A rotor, row by row in Fourier space

(a) A particle on a ring has H = (p − 1/4)² + V on 2π-periodic functions, with p = −i d/dθ and V = −4 cos θ. Enclose its lowest energy E₀.
(b) As in (a), with H = (p − 1/3)² + V.
(c) As in (a), with H = (p − 1/2)² + V.

Bounds are rounded outwards (lower ones down, upper ones up). Gaps and percentages come from the rounded numbers as printed.

(a) On e^(inθ), H has the diagonal dₙ = (n − 1/4)², with −2 at distance 1. For weights wₙ > 0, 2|ab| ≤ ta² + b²/t with t = wₘ/wₙ on each link shows that H ≥ E if (dₙ − E)wₙ ≥ Σ|Hₙₘ|wₘ, summed over m ≠ n, in every row. Start from w = 1 and raise the weights to the least integers that work.

For E = −14/5 the weights are 2, 6, 11, 9, 4 at n = −2, …, 2:
  n = −2: (629/80)·2 = 629/40 ≥ 2(1 + 6) = 14
  n = −1: (349/80)·6 = 1047/40 ≥ 2(2 + 11) = 26
  n = 0: (229/80)·11 = 2519/80 ≥ 2(6 + 9) = 30
  n = 1: (269/80)·9 = 2421/80 ≥ 2(11 + 4) = 30
  n = 2: (469/80)·4 = 469/20 ≥ 2(9 + 1) = 20
Further out w = 1, the left side is at least 829/80 and the right at most 10. So E₀ ≥ −14/5 = −2.8.

For E = −27/10 the weights are 5, 16, 29, 24, 10, 3 at n = −2, …, 3:
  n = −2: (621/80)·5 = 621/16 ≥ 2(1 + 16) = 34
  n = −1: (341/80)·16 = 341/5 ≥ 2(5 + 29) = 68
  n = 0: (221/80)·29 = 6409/80 ≥ 2(16 + 24) = 80
  n = 1: (261/80)·24 = 783/10 ≥ 2(29 + 10) = 78
  n = 2: (461/80)·10 = 461/8 ≥ 2(24 + 3) = 54
  n = 3: (821/80)·3 = 2463/80 ≥ 2(10 + 1) = 22
Further out w = 1, the left side is at least 1061/80 and the right at most 12. So E₀ ≥ −27/10 = −2.7.

The amplitudes 2, 7, 12, 10, 4, 1 from n = −2 give E₀ ≤ [81/4 + 1225/16 + 9 + 225/4 + 49 + 121/16 − 4(14 + 84 + 120 + 40 + 4)]/(4 + 49 + 144 + 100 + 16 + 1) = −6635/2512 < −2.641.

So −2.700 ≤ E₀ ≤ −2.641, a gap of 4.4% of the zero-point energy (1.35). Numerically (uncertified) E₀ ≈ −2.6515. On the same scale the lower bounds −2.800 and −2.700 miss it by 11% and 3.6%, and the upper by 0.78%.

(b) On e^(inθ), H has the diagonal dₙ = (n − 1/3)², with −2 at distance 1.

For E = −14/5 the weights are 2, 6, 11, 10, 5, 2 at n = −2, …, 3:
  n = −2: (371/45)·2 = 742/45 ≥ 2(1 + 6) = 14
  n = −1: (206/45)·6 = 412/15 ≥ 2(2 + 11) = 26
  n = 0: (131/45)·11 = 1441/45 ≥ 2(6 + 10) = 32
  n = 1: (146/45)·10 = 292/9 ≥ 2(11 + 5) = 32
  n = 2: (251/45)·5 = 251/9 ≥ 2(10 + 2) = 24
  n = 3: (446/45)·2 = 892/45 ≥ 2(5 + 1) = 12
Further out w = 1, the left side is at least 626/45 and the right at most 6. So E₀ ≥ −14/5 = −2.8.

For E = −27/10 the weights are 5, 17, 33, 29, 12, 3 at n = −2, …, 3:
  n = −2: (733/90)·5 = 733/18 ≥ 2(1 + 17) = 36
  n = −1: (403/90)·17 = 6851/90 ≥ 2(5 + 33) = 76
  n = 0: (253/90)·33 = 2783/30 ≥ 2(17 + 29) = 92
  n = 1: (283/90)·29 = 8207/90 ≥ 2(33 + 12) = 90
  n = 2: (493/90)·12 = 986/15 ≥ 2(29 + 3) = 64
  n = 3: (883/90)·3 = 883/30 ≥ 2(12 + 1) = 26
Further out w = 1, the left side is at least 1243/90 and the right at most 12. So E₀ ≥ −27/10 = −2.7.

The amplitudes 2, 6, 12, 10, 4, 1 from n = −2 give E₀ ≤ [196/9 + 64 + 16 + 400/9 + 400/9 + 64/9 − 4(12 + 72 + 120 + 40 + 4)]/(4 + 36 + 144 + 100 + 16 + 1) = −7148/2709 < −2.638.

So −2.700 ≤ E₀ ≤ −2.638, a gap of 4.6% of the zero-point energy (1.35). Numerically (uncertified) E₀ ≈ −2.6514. On the same scale the lower bounds −2.800 and −2.700 miss it by 11% and 3.6%, and the upper by 0.99%.

(c) On e^(inθ), H has the diagonal dₙ = (n − 1/2)², with −2 at distance 1.

For E = −14/5 the weights are 2, 4, 4, 2 at n = −1, …, 2, and by symmetry half the rows suffice:
  n = 1: (61/20)·4 = 61/5 ≥ 2(4 + 2) = 12
  n = 2: (101/20)·2 = 101/10 ≥ 2(4 + 1) = 10
Further out w = 1, the left side is at least 181/20 and the right at most 6. So E₀ ≥ −14/5 = −2.8.

For E = −27/10 the weights are 2, 7, 15, 15, 7, 2 at n = −2, …, 3, and by symmetry half the rows suffice:
  n = 1: (59/20)·15 = 177/4 ≥ 2(15 + 7) = 44
  n = 2: (99/20)·7 = 693/20 ≥ 2(15 + 2) = 34
  n = 3: (179/20)·2 = 179/10 ≥ 2(7 + 1) = 16
Further out w = 1, the left side is at least 299/20 and the right at most 6. So E₀ ≥ −27/10 = −2.7.

The amplitudes 1, 4, 8, 8, 4, 1 from n = −2 give E₀ ≤ [25/4 + 36 + 16 + 16 + 36 + 25/4 − 4(4 + 32 + 64 + 32 + 4)]/(1 + 16 + 64 + 64 + 16 + 1) = −95/36 < −2.638.

So −2.700 ≤ E₀ ≤ −2.638, a gap of 4.6% of the zero-point energy (1.35). Numerically (uncertified) E₀ ≈ −2.6513. On the same scale the lower bounds −2.800 and −2.700 miss it by 11% and 3.6%, and the upper by 0.99%.